Free energy of the Blume–Capel model on the checkerboard lattice with two types of bond

The infinite checkerboard lattice has sites A and B in each cell (x,y). With a bare letter meaning cell 0, the bonds of type 1 are the translates of A–B, A–B(1,0), A–B(0,−1) and A–B(1,−1); those of type 2 are the translates of A–A(1,0) and B–B(0,1). Each site has a spin σ = +1, 0 or −1. The Boltzmann weight has a factor (2/3)^(σᵢσⱼ) for each bond of type 1, (10/11)^(σᵢσⱼ) for each bond of type 2 and 8^(σᵢ²) for each site. Z sums these weights on a box of N sites with free boundaries. Bound p = lim (ln Z)/N, which is −βf per site.

Bounds are rounded outwards (lower ones down, upper ones up). Gaps and percentages come from the printed numbers.

Give the states +, 0, − independent probabilities (1/10, 1/30, 13/15) on A; (13/15, 1/30, 1/10) on B. By Gibbs–Bogoliubov, p is at least any state's entropy plus its mean log weight, here 0.4677 − 1.1756 ln(2/3) + 0.5878 ln(10/11) + (29/30) ln 8, so p ≥ 2.8984.

Order the sites by y, then x, then letter, and write the weight as a product of one factor W per site, which depends on that site and on a few earlier ones, its shield. Summing over the last site turns its W into a number R(shield), and so on backwards, so each site multiplies Z by between min R and max R. Moving a positive factor from some sites in one W to their translates in another leaves p unchanged, and can make R more even. Each site is numbered 0, and its shield 1, 2, … is the first k of its list.
A: A(−1,0), B(1,−1), B(0,−1), B(2,−1), B(−1,0), B(3,−1), B(−2,0), B(4,−1)
B: A, A(−1,0), B(0,−1), B(−1,0), B(−2,0), B(1,−1), B(2,−1), B(−3,0)
Shield states are listed up to reversing all spins.

With nothing moved, only the sites that interact with site 0 matter.
A: W = (2/3)^(σ₀σ₂ + σ₀σ₃) · (10/11)^(σ₀σ₁) · 8^(σ₀²), so R(+++) = 3.23 + 1 + 19.80 = 24.03, R(++0) = R(+0+) = 19.05, R(++−) = R(+00) = R(+−+) = 17.07, R(+0−) = R(+−0) = 17.78, R(+−−) = 21.27, R(0++) = 22.56, R(0+0) = R(00+) = 18.33, R(0+−) = R(000) = 2×8.00 + 1 = 17.00.
B: W = (2/3)^(σ₀σ₁ + σ₀σ₂) · (10/11)^(σ₀σ₃) · 8^(σ₀²), so R(+++) = 3.23 + 1 + 19.80 = 24.03, R(++0) = 22.56, R(++−) = 21.27, R(+0+) = R(0++) = 19.05, R(+00) = R(0+0) = 18.33, R(+0−) = R(0+−) = 17.78, R(+−+) = R(+−−) = R(00+) = 17.07, R(+−0) = R(000) = 2×8.00 + 1 = 17.00.
Hence, rounding outwards, 17.00 × 17.00 ≤ e^(2p) ≤ 24.04 × 24.04, and 2.833 ≤ p ≤ 3.180.

At k = 3, move factors from 1 of B to 0 of A; 2 of B to 0 of A; 1,2 of B to 0,1 of A; 1,3 of B to 0,3 of A and 2,3 of B to 0,2 of A.
A: W = (2/3)^(σ₀σ₂ + σ₀σ₃) · (10/11)^(σ₀σ₁) · 8^(σ₀²) · (14/13)^(2σ₀²) · (8/7)^(σ₀σ₁) · (27/26)^(σ₀σ₂ + σ₀σ₃), so R(+++) = 24.25, R(++0) = R(+0+) = 20.57, R(++−) = R(+00) = R(+−+) = 19.57, R(+0−) = R(+−0) = 21.11, R(+−−) = 20.11 + 1 + 4.28 = 25.39, R(0++) = 24.80, R(0+0) = R(00+) = 20.83, R(0+−) = R(000) = 2×9.28 + 1 = 19.56.
B: W = (2/3)^(σ₀σ₁ + σ₀σ₂) · (10/11)^(σ₀σ₃) · 8^(σ₀²) · (13/14)^(σ₁² + σ₂²) · (7/8)^(σ₁σ₂) · (26/27)^(σ₁σ₃ + σ₂σ₃), so R(+++) = 16.81, R(++0) = 17.02, R(++−) = 3.182 + 0.814 + 13.314 = 17.31, R(+0+) = R(0++) = 17.03, R(+00) = R(0+0) = 17.02, R(+0−) = R(0+−) = 17.14, R(+−+) = R(+−−) = 16.82, R(+−0) = 2×7.88 + 0.99 = 16.75, R(00+) = 17.07, R(000) = 17.00.
Hence, rounding outwards, 19.55 × 16.75 ≤ e^(2p) ≤ 25.40 × 17.31, and 2.895 ≤ p ≤ 3.044.

Next, arbitrary moved factors are optimized for each side separately, the lower one by a local search. The upper bound is then the Markov entropy decomposition, which replaces the entropy per site by that of a site given its shield. Gaps are relative to Δ = p − 2.4849, the gain over uniformly random states, which is 0.490 at the midpoint of the best bounds.
k | shield states | p ≥ | p ≤ | gap/Δ | time
3 | 28 | 2.935 | 3.029 | 19% | 0.2 s
4 | 82 | 2.955 | 2.996 | 8.4% | 0.3 s
5 | 244 | 2.966 | 2.984 | 3.7% | 0.5 s
6 | 730 | 2.968 | 2.983 | 3.1% | 1 s
7 | 2,188 | 2.9722 | 2.9781 | 1.2% | 24 s
8 | 6,562 | 2.9726 | 2.9772 | 0.94% | 21 s

Adding B(−2,0) for A and B(2,−1) for B at k = 7 divides the gap by 2.5, while adding B(3,−1) for A and B(1,−1) for B at k = 6 removes 17% of it. The Bethe approximation, 2.9815, lies 0.88% of Δ above the best upper bound. At k = 5, the upper bound is 3.180 with nothing moved, 3.167 with one-site factors, 2.985 with pairs and 2.984 with triples, as with all factors.

The local distribution that attains the k = 8 upper bound has, uncertified, ⟨σᵢσⱼ⟩ = −0.409 on type 1, ⟨σᵢσⱼ⟩ = 0.243 on type 2 and ⟨σᵢ²⟩ = 0.957, against −0.588, 0.588 and 0.967 in the product state. With the weight 8^(σᵢ²) changed to w^(σᵢ²), the bounds on p are these.
w | product state ≥ | k = 5 ≥ | k = 5 ≤
3 | 1.978 | 2.059 | 2.072
5 | 2.450 | 2.523 | 2.539
6 | 2.622 | 2.694 | 2.710
8 | 2.898 | 2.966 | 2.984
10 | 3.114 | 3.180 | 3.198
15 | 3.510 | 3.574 | 3.593